Ten pairs in 20 levels with a shell gap, with a separable coupling

A grain has 20 twofold levels at ε₁, …, ε₂₀ = 0, 1, 2, 3, 4, 5, 6, 7, 8, 9, 14, 15, 16, 17, 18, 19, 20, 21, 22, 23. With b_i† creating a pair in level i and n_i = b_i†b_i = 0 or 1, H = Σ 2ε_i n_i − Σ G_ij b_i†b_j, where G_ij = 2·ij/400. Bound the lowest energy E of 20 electrons that are all paired (184,756 states).

Bounds are rounded outwards (lower ones down, upper ones up). Gaps come from the printed numbers.

The best single filling of ten levels gives E ≤ 90 − 1.925 = 88.075. Second-order perturbation theory lowers that by 1²/26.5 + 0.95²/24.7 + 0.9²/22.88 + 0.85²/21.1 + … (100 terms) ≈ 1.069, to 87.006, which the bounds below show to be over E. ⟨H⟩ is linear in the positive matrix P_ij = ⟨b_i†b_j⟩ of trace 10, and a single pair's energies are ≥ −0.01, 1.95, 3.89, 5.79, …, so E ≥ 10·(−0.01) = −0.10. Yang's cap of 10·11/20 = 11/2 on P's eigenvalues gives E ≥ (11/2)·(−0.01) + (9/2)·1.95 ≥ 8.72.

Projected BCS gives E ≤ 85.471 and diagonalization gives E ≤ 85.354, a gain of 2.721 on the single filling, and gaps are shares of that. Minimizing ⟨H⟩ under more and more conditions that every state obeys (⪰ 0 marks a Gram matrix) gives lower bounds:
(1) P ⪰ 0, ⟨n_i⟩ ≤ 1 and Σ⟨n_i⟩ = 10 (210 moments, 50 ms): E ≥ 61.166, gap 889%. This optimum has |P(1,2)| = 1.00, above √((1 − ⟨n₁⟩)(1 − ⟨n₂⟩)) = √((1 − 1.00)(1 − 1.00)), which (2) forbids.
(2) Holes, ⟨b_i b_j†⟩ ⪰ 0 (210 moments, 50 ms): E ≥ 84.806, gap 20%.
(3) Positive density matrices for all 190 sets of two levels (400 moments, 0.4 s): E ≥ 84.806, no gain to these digits.
(4) ⟨n_i n_j⟩ ⪰ 0 and Σ_j ⟨n_i n_j⟩ = 10⟨n_i⟩ (400 moments, 0.5 s): E ≥ 85.218, gap 5.0%.
(5) The 40 matrices ⟨m b_i†b_j + (1 − m) b_j b_i†⟩ ⪰ 0, with m = n_k or 1 − n_k and i, j ≠ k (400 moments, 0.7 s): E ≥ 85.218, no gain to these digits.
At (5), dropping (2) gives 85.214, (3) gives 84.806 and (4) gives 84.809.

Some of the moments at some of these optima (uncertified), beside the trial states':
optimum | (1) | (2) | (4) | projected BCS | diagonalization
⟨n₁⟩ | 1.00 | 1.00 | 1.00 | 1.00 | 1.00
⟨n₇⟩ | 1.00 | 0.93 | 0.97 | 0.97 | 0.97
⟨n₈⟩ | 1.00 | 0.89 | 0.94 | 0.95 | 0.95
⟨n₉⟩ | 0.73 | 0.83 | 0.91 | 0.92 | 0.92
⟨n₁₀⟩ | 0.46 | 0.77 | 0.85 | 0.87 | 0.86
⟨n₁₁⟩ | 0.09 | 0.11 | 0.06 | 0.05 | 0.05
⟨n₁₂⟩ | 0.09 | 0.09 | 0.05 | 0.04 | 0.04
⟨n₁₃⟩ | 0.09 | 0.08 | 0.04 | 0.04 | 0.04
⟨n₁₄⟩ | 0.08 | 0.07 | 0.04 | 0.03 | 0.04
⟨n₂₀⟩ | 0.07 | 0.05 | 0.03 | 0.02 | 0.03
P(10,1) | 0.68 | 0.01 | 0.005 | 0.004 | 0.005
P(10,9) | 0.58 | 0.20 | 0.11 | 0.10 | 0.10
P(10,11) | 0.21 | 0.22 | 0.17 | 0.13 | 0.14
P(10,12) | 0.20 | 0.20 | 0.15 | 0.12 | 0.13
P(10,20) | 0.18 | 0.14 | 0.09 | 0.10 | 0.10
P's top eigenvalue | 10.00 | 2.00 | 1.53 | 1.44 | 1.47

So E is 85.218 to 85.354, with the lower bound from step (4), whose own certificate isn't printed. Other sectors are bounded by separate runs of step (5) and of the trial states. With levels 10 and 11 blocked by single electrons (energy 9 + 14) and nine pairs in the rest, the total is 92.223 to 92.249. Breaking that pair changes the energy by 6.869 to 7.031, against 5 without interaction. With levels 9 and 11 blocked by single electrons (energy 8 + 14) and nine pairs in the rest, the total is 92.874 to 92.912. Breaking that pair changes the energy by 7.520 to 7.694, against 6 without interaction.